An electron and a repulsive charge in a hard sphere with an axial octupole and a magnetic field

In atomic units and without spin, H = ½(p + A)² + 1/r + 10(2z³ − 3x²z − 3y²z), with A = 4(−y, x, 0), in the continuum ball r < 1, with ψ = 0 at its wall. Enclose E, the lowest level with L_z = −1. Levels are counted within that sector.

Bounds are rounded outwards (lower ones and floors down, upper ones up). Gaps come from the printed numbers.

Split off U = 10(2z³ − 3x²z − 3y²z) + 8(x² + y²), which is at least −20 in the ball. The rest, including 4L_z, separates, and local energies bound its first levels:
level | orbital | at least | with U = −20
1 | 2p | 7.92 | −12.08
2 | 3d | 14.23 | −5.77
3 | 4f | 21.92 | 1.92
4 | 3p | 28.17 | 8.17
5 | 5g | 30.91 | 10.91
6 | 4d | 39.38 | 19.38

Try f = r(1 − r)Y(1, −1), where Y(ℓ, m) are normalized spherical harmonics with Condon–Shortley signs.
  (2z³ − 3x²z − 3y²z)Y(1, −1) = r³[−(6√5/35)Y(2, −1) + (2√30/21)Y(4, −1)], and ⟨r³⟩ = 7/24.
  (x² + y²)Y(1, −1) = r²[(4/5)Y(1, −1) − (2√14/35)Y(3, −1)], and ⟨r²⟩ = 5/12.
With ⟨½p²⟩ = 21/2 and ⟨1/r⟩ = 7/4, E ≤ 10.5 + 1.75 − 4 + 8/3 ≤ 10.92, and the variance is 42.43. Temple's bound E ≥ ⟨H⟩ − variance/(ρ − ⟨H⟩) needs a floor ρ under level 2 but above ⟨H⟩, and −5.77 is too low.

To raise it, replace U by sU − 20(1 − s), so that every level rises with s. A floor ρ for one level then stays valid at larger s. There, each negative root of (H − ρ)v = μ(H − ρ)²v in a basis gives a floor ρ + 1/μ for one of the levels below (Lehmann). With 105 polynomials, and each s chosen beforehand from their Ritz values:
s | floor used | new floors, from level 1 | seconds, given the matrices
0.35 | 19.38 for level 6 | −4.26, 1.92, 9.61, 15.86, 18.73 | 0.005
0.45 | 18.73 for level 5 | −2.05, 4.11, 11.80, 18.03 | 0.006
0.7 | 18.03 for level 4 | 3.46, 9.57, 17.22 | 0.005
1 | 17.22 for level 3 | 10.02, 16.07 | 0.004
With ρ = 16.07 as the floor for level 2, the single function f gives E ≥ 10.917 − 42.43/5.153 ≥ 2.6. Three orthogonal functions, each normalized, do better:
function | row of H | row of H² | coefficient
r(1 − r)Y(1, −1) | 10.917, 3.369, −1.260 | 161.60, 259.70, −47.02 | 20
r(1 − r)(r − 5/8)Y(1, −1) | 3.369, 33.481, −0.976 | 259.70, 1687.85, −73.11 | −3
r²(1 − r)Y(2, −1) | −1.260, −0.976, 17.827 | −47.02, −73.11, 466.61 | 1
That mixture has ⟨H⟩ ≈ 4237.132/410 ≈ 10.334, ⟨H²⟩ ≈ 47691.12/410 ≈ 116.32 and variance 9.53, so 8.6 ≤ E ≤ 10.4.

Lehmann's lower bound is Temple's for the best mixture. Here it and Ritz's upper bound use polynomials in r, x, y and z that vanish at the wall, and Δ ≈ 6.05 is the distance to level 2.
degree | functions | Lehmann from 16.07 | Ritz | gap/Δ | seconds, given the matrices
2 | 1 | 2.6 | 11.0 | 1.4 | 0.003
3 | 3 | 8.7 | 10.3 | 0.26 | 0.004
4 | 6 | 9.55 | 10.14 | 0.098 | 0.004
5 | 10 | 9.84 | 10.05 | 0.035 | 0.004
6 | 15 | 10.014 | 10.031 | 0.0028 | 0.003
8 | 28 | 10.0270 | 10.0292 | 3.6e-4 | 0.005
10 | 45 | 10.028981 | 10.029029 | 7.9e-6 | 0.005
12 | 66 | 10.02902569 | 10.02902648 | 1.3e-7 | 0.007
The first floor, −5.77, is below E itself.

The best function has ⟨2z³ − 3x²z − 3y²z⟩ ≈ −0.0517 (f has 0) and ⟨x² + y²⟩ ≈ 0.289 (f has 0.333), and its largest weights are 0.9701 on Y(1, −1), 0.0237 on Y(2, −1), 0.0038 on Y(4, −1), 0.0023 on Y(3, −1) and 3.2e-5 on Y(5, −1) (uncertified).

Scaling the applied fields:
factor | steps in s | level 2's floor before | after | lower | upper
0.1 | 1 | 15.83 | 17.85 | 11.5481 | 11.5482
0.3 | 1 | 11.03 | 17.21 | 10.9201 | 10.9202
0.7 | 3 | 1.43 | 16.37 | 10.1700 | 10.1701
1 | 4 | −5.77 | 16.07 | 10.0290 | 10.0291
1.3 | 6 | −12.97 | 15.98 | 10.2176 | 10.2177